An electron and a repulsive charge in a disc with a magnetic field: hypervirial bounds

In effective atomic units, H = ½(−i∇ + A)² + 1/r acts in the 2D continuum region r < 4, with ψ = 0 at r = 4. The vector potential A_φ = 0.125r describes a uniform field B = 0.25. States go as e^(imφ). Use moments of the density to locate E, the second level with m = −1, and its force on the wall at r = R = 4, meaning −∂E/∂R at fixed potential. Levels are counted within that sector.

Bounds, including intermediate ones, are rounded outwards (lower ones down, upper ones up). Gaps come from the printed numbers.

Here ½(m/r + A_φ)² = 0.5/r² − 0.125 + 0.0078125r². With r = 4x and e = 32E, u = √r × (radial function) obeys −u″ + Qu = eu, where Q = (3/4)/x² + 8/x − 4 + 4x². Let ∫u² dx = 1 and w = u′(1)². For g(0) = 0, the commutator with g∂ + ∂g gives ⟨Dg⟩ = g(1)w, where Dg = ½g‴ + 2(e − Q)g′ − Q′g. So
  g = x: w = 2e − 8⟨1/x⟩ + 8 − 16⟨x²⟩
  g = x²: w = 4e⟨x⟩ − (3/2)⟨1/x⟩ − 24 + 16⟨x⟩ − 24⟨x³⟩
  g = x³: w = 6e⟨x²⟩ − 40⟨x⟩ + 24⟨x²⟩ − 32⟨x⁴⟩
  g = x⁴: w = 8e⟨x³⟩ + (15/2)⟨x⟩ − 56⟨x²⟩ + 32⟨x³⟩ − 40⟨x⁵⟩
  g = x⁵: w = 10e⟨x⁴⟩ + 24⟨x²⟩ − 72⟨x³⟩ + 40⟨x⁴⟩ − 48⟨x⁶⟩
  g = x⁶: w = 12e⟨x⁵⟩ + (105/2)⟨x³⟩ − 88⟨x⁴⟩ + 48⟨x⁵⟩ − 56⟨x⁷⟩
  g = x⁷: w = 14e⟨x⁶⟩ + 96⟨x⁴⟩ − 104⟨x⁵⟩ + 56⟨x⁶⟩ − 64⟨x⁸⟩
  g = x⁸: w = 16e⟨x⁷⟩ + (315/2)⟨x⁵⟩ − 120⟨x⁶⟩ + 64⟨x⁷⟩ − 72⟨x⁹⟩
If Dg > 0 inside and g(1) ≤ 0, the two sides have opposite signs, so no level has that e. Dg is linear in e, so checking two energies excludes all between. The windows below are placed knowing the levels, from local-energy bounds.

g = x − 7x² + 54x³ − 392x⁴ + 1224x⁵ − 1764x⁶ + 1188x⁷ − 304x⁸ has g(1) = 0 and
  x·Dg = e(2x − 28x² + 324x³ − 3136x⁴ + 12240x⁵ − 21168x⁶ + 16632x⁷ − 4864x⁸) + 5/2 + 176x − 5212x² + 52608x³ − 193114x⁴ + 316512x⁵ − 240424x⁶ + 44256x⁷ + 79328x⁸ − 76032x⁹ + 21888x¹⁰.
At e = 37 that is 5/2 + 250x − 6248x² + 64596x³ − 309146x⁴ + 769392x⁵ − 1023640x⁶ + 659640x⁷ − 100640x⁸ − 76032x⁹ + 21888x¹⁰, which stays above 0.29 on 0 < x < 1, coming closest near x = 0.68.
At e = 45 that is 5/2 + 266x − 6472x² + 67188x³ − 334234x⁴ + 867312x⁵ − 1192984x⁶ + 792696x⁷ − 139552x⁸ − 76032x⁹ + 21888x¹⁰, which stays above 1.4 on 0 < x < 1, coming closest near x = 0.40.
This excludes 37 ≤ e ≤ 45.

g = 2x − 25x² + 199x³ − 910x⁴ + 2174x⁵ − 2711x⁶ + 1680x⁷ − 409x⁸ has g(1) = 0 and
  x·Dg = e(4x − 100x² + 1194x³ − 7280x⁴ + 21740x⁵ − 32532x⁶ + 23520x⁷ − 6544x⁸) + 43/2 + 616x − 15185x² + 107880x³ − (654751/2)x⁴ + 480440x⁵ − (665731/2)x⁶ + 38808x⁷ + 125640x⁸ − 107520x⁹ + 29448x¹⁰.
At e = 49 that is 43/2 + 812x − 20085x² + 166386x³ − (1368191/2)x⁴ + 1545700x⁵ − (3853867/2)x⁶ + 1191288x⁷ − 195016x⁸ − 107520x⁹ + 29448x¹⁰, which stays above 2.3 on 0 < x < 1, coming closest near x = 0.77.
At e = 52 that is 43/2 + 824x − 20385x² + 169968x³ − (1411871/2)x⁴ + 1610920x⁵ − (4049059/2)x⁶ + 1261848x⁷ − 214648x⁸ − 107520x⁹ + 29448x¹⁰, which stays above 0.49 on 0 < x < 1, coming closest near x = 0.40.
This excludes 49 ≤ e ≤ 52.

Local-energy bounds show that the second level is the only one between e = 52 and 95, with the next Δ ≈ 57.4 higher. For each degree of g, linear programs extend chains of excluded windows inwards from those two values until the steps become small, each aimed part of the way to the known level and checked exactly. On what is left, any g with g(1) = 1 puts w between the extremes of Dg.
degree | new windows | e ≥ | e ≤ | gap/Δ | w ≥ | w ≤ | seconds
4 | 0 | 52 | 95 | 0.75 | – | – | 0.04
6 | 0 | 52 | 95 | 0.75 | – | – | 0.07
8 | 1 | 53 | 95 | 0.73 | – | – | 0.1
10 | 1 | 62 | 95 | 0.57 | – | – | 0.1
12 | 15 | 65.9 | 68.0 | 0.037 | 115.1 | 119.0 | 0.6
14 | 10 | 66.59 | 66.88 | 0.0051 | 116.31 | 116.93 | 0.6
16 | 12 | 66.714 | 66.734 | 3.5e-4 | 116.594 | 116.661 | 0.8
The best of these give 2.08481 ≤ E ≤ 2.08544, and the force w/(2R³) = w/128 lies between 0.91089 and 0.91142.

The eigenfunction has e ≈ 66.7, ⟨1/x⟩ ≈ 2.423, ⟨x⟩ ≈ 0.5306 and ⟨x²⟩ ≈ 0.3390 (uncertified), so the first relation reads w ≈ 133.4 − 19.4 + 8.0 − 5.4 ≈ 117.